Two-sided bounds for a Dirac particle in the Deutsch potential

In the continuum in two dimensions (ħ = c = 1, unit mass), the radial Dirac equations are G′ + κG/r = (1 + E − V)F and F′ − κF/r = (1 − E + V)G, with V = −0.9(1 − e^(−4r))/r. Bound the lowest level above −1 for κ = −1/2, κ = −3/2 and κ = 1/2. Errors are relative to the binding energy 1 − E.

Bounds are rounded outwards (lower ones down, upper ones up). Errors come from the printed numbers.

Eliminating F shows that Q = ∫[(G′ + κG/r)²/(1 + E − V) + (1 − E + V)G²] dr vanishes on an eigenfunction. Its denominator is positive for E > −1, as V ≤ 0. Completing the square with any guess y(r) for −F/G gives Q ≥ ∫(1 + y²)(L − E)G² dr, where L = V + (1 − y² + y′ − 2κy/r)/(1 + y²). So E ≥ inf L. Since Q falls as E rises, any G with Q < 0 at a trial energy under 1 puts a level below it (Talman's minimax). Averages are taken in G². From a simple start, and with coefficients from convex optimization, each step adds the term that does best and can be rounded and proved in interval arithmetic, with near ties going to the shorter formula. A few of the others, picked by rank, are compared with it, using unrounded and uncertified optima. The tables give L at a few radii, the lower bound's error, and the time to round and prove it. Errors are measured from the middle of a validated node count's interval.

Take κ = −1/2.
1. With y = 0.5, L = V + (0.75 + 0.5/r)/1.25 ≥ −0.198, tightest at r ≈ 0.38.
2. Adding e^(−2r) removes 96% of the error. That gain would be 98% as large with r/(0.5 + r) and 47% with 1/(2 + r). With y = 0.61 − 0.585e^(−2r), y′ + y/r = 0.61/r + 0.585(2 − 1/r)e^(−2r) and L ≥ 0.214, tightest at r ≈ 0.15 and 0.97.
3. Adding r/(0.5 + r) removes 47% of the error. That gain would be 67% as large with r e^(−5r) and 28% with r/√(0.04 + r²). With y = 0.35 − 0.348e^(−2r) + 0.34r/(0.5 + r), y′ + y/r = 0.35/r + 0.348(2 − 1/r)e^(−2r) + 1.36(1 + r)/(1 + 2r)² and L ≥ 0.2227, tightest at r ≈ 0.77.
4. Adding e^(−0.5r) removes 94% of the error. That gain would be 96% as large with r/(2 + r) and 53% with r/(0.1 + r). With y = 0.35 − 0.26e^(−2r) + 0.41434r/(0.5 + r) − 0.08869e^(−0.5r), y′ + y/r = 0.35/r + 0.26(2 − 1/r)e^(−2r) + 1.65736(1 + r)/(1 + 2r)² + 0.044345(r − 2)e^(−0.5r)/r and L ≥ 0.23197, tightest at r ≈ 0.084, 0.43 and 1.4.
A node count gives 0.232581 < E < 0.232582.
step | L(0.08) | L(0.35) | L(0.82) | L(1.6) | L(3) | error | time
1 | 2.519 | −0.194 | 0.032 | 0.288 | 0.433 | 56% | 20 ms
2 | 0.256 | 0.233 | 0.216 | 0.235 | 0.310 | 2.4% | 50 ms
3 | 0.2286 | 0.2311 | 0.2229 | 0.2397 | 0.2806 | 1.3% | 0.1 s
4 | 0.23204 | 0.23213 | 0.23252 | 0.23212 | 0.23614 | 0.080% | 0.3 s
G = √r e^(−1.1r) has ⟨V⟩ = −198/155 ≈ −1.277419 and ⟨1.1²/(1.238 − V)⟩ ≈ 0.515316, whose sum is below −0.762, so E ≤ 0.238 (0.71%). G = √r e^(−1.15√(r² + 0.04)) has ⟨V⟩ ≈ −1.2720845 and ⟨(1.15r/√(0.04 + r²))²/(1.23296 − V)⟩ ≈ 0.5050370, whose sum is below −0.76704, so E ≤ 0.23296 (0.049%). The Schrödinger equation gives about 0.2636, rest mass included, which these bounds exclude even without the node count.

Take κ = −3/2. As V ≥ −0.9/r, E ≥ √(1 − (0.9/1.5)²) ≥ 0.8000 (5.0%).
1. With y = 0.33, L = V + (0.8911 + 0.99/r)/1.1089 ≥ 0.7999, tightest at r ≈ 1.7.
2. Adding r/√(0.25 + r²) removes 76% of the error. That gain would be 89% as large with e^(−2r). With y = 0.014 + 0.308r/√(0.25 + r²), y′ + 3y/r = 0.042/r + 2.464(1 + 3r²)/(1 + 4r²)^(3/2) and L ≥ 0.8072, tightest at r ≈ 2.0.
3. Adding r/√(1 + r²) removes 82% of the error. That gain would be 83% as large with r/(0.25 + r²). With y = 0.028 + 0.242r/√(0.25 + r²) + 0.0522r/√(1 + r²), y′ + 3y/r = 0.084/r + 1.936(1 + 3r²)/(1 + 4r²)^(3/2) + 0.0522(4 + 3r²)/(1 + r²)^(3/2) and L ≥ 0.80904, tightest at r ≈ 3.7.
A node count gives 0.809449 < E < 0.809450.
step | L(0.6) | L(1.5) | L(2.8) | L(4.6) | L(8) | error | time
1 | 0.9276 | 0.8003 | 0.8010 | 0.8020 | 0.8027 | 5.0% | 30 ms
2 | 0.8490 | 0.8078 | 0.8076 | 0.8085 | 0.8096 | 1.2% | 0.1 s
3 | 0.81550 | 0.80954 | 0.80918 | 0.80912 | 0.80974 | 0.21% | 0.2 s
G = r^(3/2) e^(−0.68r) has ⟨V⟩ = −603534/1503815 ≈ −0.4013353 and ⟨0.68²/(1.80997 − V)⟩ ≈ 0.2113006, whose sum is below −0.19003, so E ≤ 0.80997 (0.27%). G = r^1.41 e^(−0.637r) has ⟨V⟩ ≈ −0.3991945 and ⟨(0.09/r + 0.637)²/(1.80966 − V)⟩ ≈ 0.2088454, whose sum is below −0.19034, so E ≤ 0.80966 (0.11%).

Take κ = 1/2.
1. With y = −0.38/r + 0.15, y′ − y/r = 0.76/r² − 0.15/r and L ≥ 0.591, tightest at r ≈ 1.1.
2. Adding r/(1 + r) removes 96% of the error. That gain would be 99% as large with 1/(0.5 + r). With y = −0.3758/r − 0.27 + 0.673r/(1 + r), y′ − y/r = 0.7516/r² + 0.27/r − 0.673r/(1 + r)² and L ≥ 0.7205, tightest at r ≈ 1.0 and ∞.
3. Adding r/(0.5 + r) removes 93% of the error. That gain would be 98% as large with r/(1 + r²). With y = −0.372/r − 0.374 + 0.494r/(1 + r) + 0.27116r/(0.5 + r), y′ − y/r = 0.744/r² + 0.374/r − 0.494r/(1 + r)² − 1.08464r/(1 + 2r)² and L ≥ 0.72595, tightest at r ≈ 0.20, 0.78 and 2.7.
A node count gives 0.726368 < E < 0.726369.
step | L(0.2) | L(0.81) | L(1.8) | L(3.3) | L(6) | error | time
1 | 1.507 | 0.631 | 0.644 | 0.749 | 0.831 | 49% | 50 ms
2 | 0.8039 | 0.7224 | 0.7231 | 0.7229 | 0.7218 | 2.1% | 0.2 s
3 | 0.72597 | 0.72597 | 0.72633 | 0.72611 | 0.72787 | 0.15% | 0.3 s
G = r^(3/2) e^(−r) has ⟨V⟩ = −26/45 ≈ −0.577778 and ⟨(2/r − 1)²/(1.7325 − V)⟩ ≈ 0.310239, whose sum is below −0.2675, so E ≤ 0.7325 (2.2%). G = r^1.28 e^(−0.855r) has ⟨V⟩ ≈ −0.573726 and ⟨(1.78/r − 0.855)²/(1.7285 − V)⟩ ≈ 0.302138, whose sum is below −0.2715, so E ≤ 0.7285 (0.78%).

Without the node counts, the best bounds above put E(−3/2) − E(−1/2) between 0.5760 and 0.5777, and E(1/2) − E(−3/2) between −0.0838 and −0.0805, which fixes the sign of this spin–orbit splitting.